Levels of the one-dimensional well e^(−x²) + 3e^(−9x²), from integrals of the potential

On the whole line, H = −d²/dx² − g v(x), with v = e^(−x²) + 3e^(−9x²). Write its levels as −κ², with κ₁ > κ₂ > …. Bound κ₁ for g = 0.25, 0.8, 2.1, 4, 8 and 20, using only integrals of v and its derivatives. Relative errors are in brackets.

Bounds are rounded outwards (lower ones down, upper ones up). Percentages come from the printed numbers.

The Faddeev–Zakharov trace identities say that Σκ = I₁ + m₀, Σκ³ = I₃ − 3m₂, Σκ⁵ = I₅ + 5m₄ and Σκ⁷ = I₇ − 7m₆. The I are the Korteweg–de Vries integrals below, and mₙ = −∫₀^∞ kⁿ ln|t(k)| dk/π, where t is the transmission amplitude. Since |t| ≤ 1, the mₙ are moments of a positive measure, and dropping them gives bounds that alternate in direction.

Here v′ = −2x e^(−x²) − 54x e^(−9x²) and v″ = (4x² − 2)e^(−x²) + (972x² − 54)e^(−9x²). Over the whole line, and enclosed in interval arithmetic,
∫v = 2√π ≈ 3.5449077
∫v² = (2√2 + 3√10/5)√π ≈ 8.3762513
∫v³ = (513√11 + 891√19 + 2090√3)√π/627 ≈ 26.021979
∫v⁴ = (14 + 2√3 + 5.4√5 + 54√7/7)√π ≈ 88.532209
∫v′² = (14√2 + 1.08√10)√π ≈ 41.146186
∫vv′² = 114√11 √π/121 + 164√3 √π/9 + 1782√19 √π/361 ≈ 99.617843
∫v″² = 3(122√2 + 1.944√10)√π ≈ 950.11426

I₁ = (1/4)∫gv ≈ 0.88622693g
I₃ = (3/16)∫g²v² ≈ 1.5705471g²
I₅ = (5/32)∫(g³v³ − g²v′²/2) ≈ 4.0659342g³ − 3.2145458g²
I₇ = (35/256)∫(g⁴v⁴ − 2g³vv′² + g²v″²/5) ≈ 12.104013g⁴ − 27.239254g³ + 25.979687g²

For g ≤ 2.1 there is exactly one level: I₁ > 0 requires one, a wall at x = 0 removes at most one, and a validated node count finds none on either side of it. So κ₁ lies above I₁ and I₅^(1/5) (if I₅ > 0), and below I₃^(1/3) and I₇^(1/7). Cauchy–Schwarz does better: m₂² ≤ m₀m₄ raises the lower bound, and m₄² ≤ m₂m₆ lowers the upper one. Errors are measured from the middle of the node count's interval.
- g = 0.25: the four integrals are about 0.221557, 0.0981592, −0.137379 and 1.24540. So κ₁ is above 0.221 (40%), and below 0.462 (25%) and 1.032 (180%). Cauchy–Schwarz leaves 0.249 (32%) to 0.436 (18%), and node counting gives 0.3684 < κ₁ < 0.3685.
- g = 0.8: the four integrals are about 0.708982, 1.00515, 0.0244490 and 7.63831. So κ₁ is above 0.708 (25%) and 0.476 (50%), and below 1.002 (6.1%) and 1.338 (42%). Cauchy–Schwarz leaves 0.864 (8.5%) to 0.972 (2.9%), and node counting gives 0.9443 < κ₁ < 0.9444.
- g = 2.1: the four integrals are about 1.86108, 6.92611, 23.4785 and 97.7077. So κ₁ is above 1.861 (1.8%) and 1.879 (0.85%), and below 1.907 (0.63%) and 1.925 (1.6%). Cauchy–Schwarz leaves 1.8896 (0.29%) to 1.8968 (0.092%), and node counting gives 1.89506 < κ₁ < 1.89507.

With any number of levels, κ₁³ ≤ I₃, κ₁⁷ ≤ I₇ and κ₁² ≥ I₅/I₃. If κ₁³ has to exceed I₃/2, then κ₁⁵ + (I₃ − κ₁³)^(5/3) ≥ I₅ is stronger.
- g = 4: the four integrals are about 3.54491, 25.1288, 208.787 and 1770.99. So κ₁ is below 2.930 (0.68%) and 2.91093 (0.024%), and above 2.882 (0.97%) and 2.90943 (0.028%). As I₁ exceeds the best upper bound, there are at least two levels. Node counting gives 2.910232 < κ₁ < 2.910233, and numerically κ ≈ 2.910 and 0.7612, whose cubes make up 99.8% of I₃.
- g = 8: the four integrals are about 7.08982, 100.515, 1876.03 and 37294.2. So κ₁ is below 4.65 (3.4%) and 4.4988 (0.078%), and above 4.32 (3.9%) and 4.4930 (0.051%). As I₁ exceeds the best upper bound, there are at least two levels. Node counting gives 4.49531 < κ₁ < 4.49532, and numerically κ ≈ 4.495, 2.102 and 0.6723, whose cubes make up 99.9% of I₃.
- g = 20: the four integrals are about 17.7245, 628.219, 31241.7 and 1729120. So κ₁ is below 8.57 (11%) and 7.783 (0.83%), and above 7.05 (8.7%) and 7.54 (2.3%). As I₁ exceeds twice the best upper bound, there are at least three levels. Node counting gives 7.7188 < κ₁ < 7.7189, and numerically κ ≈ 7.719, 5.136, 3.028, 1.715 and 0.2515, whose cubes make up all but at most 0.01% of I₃.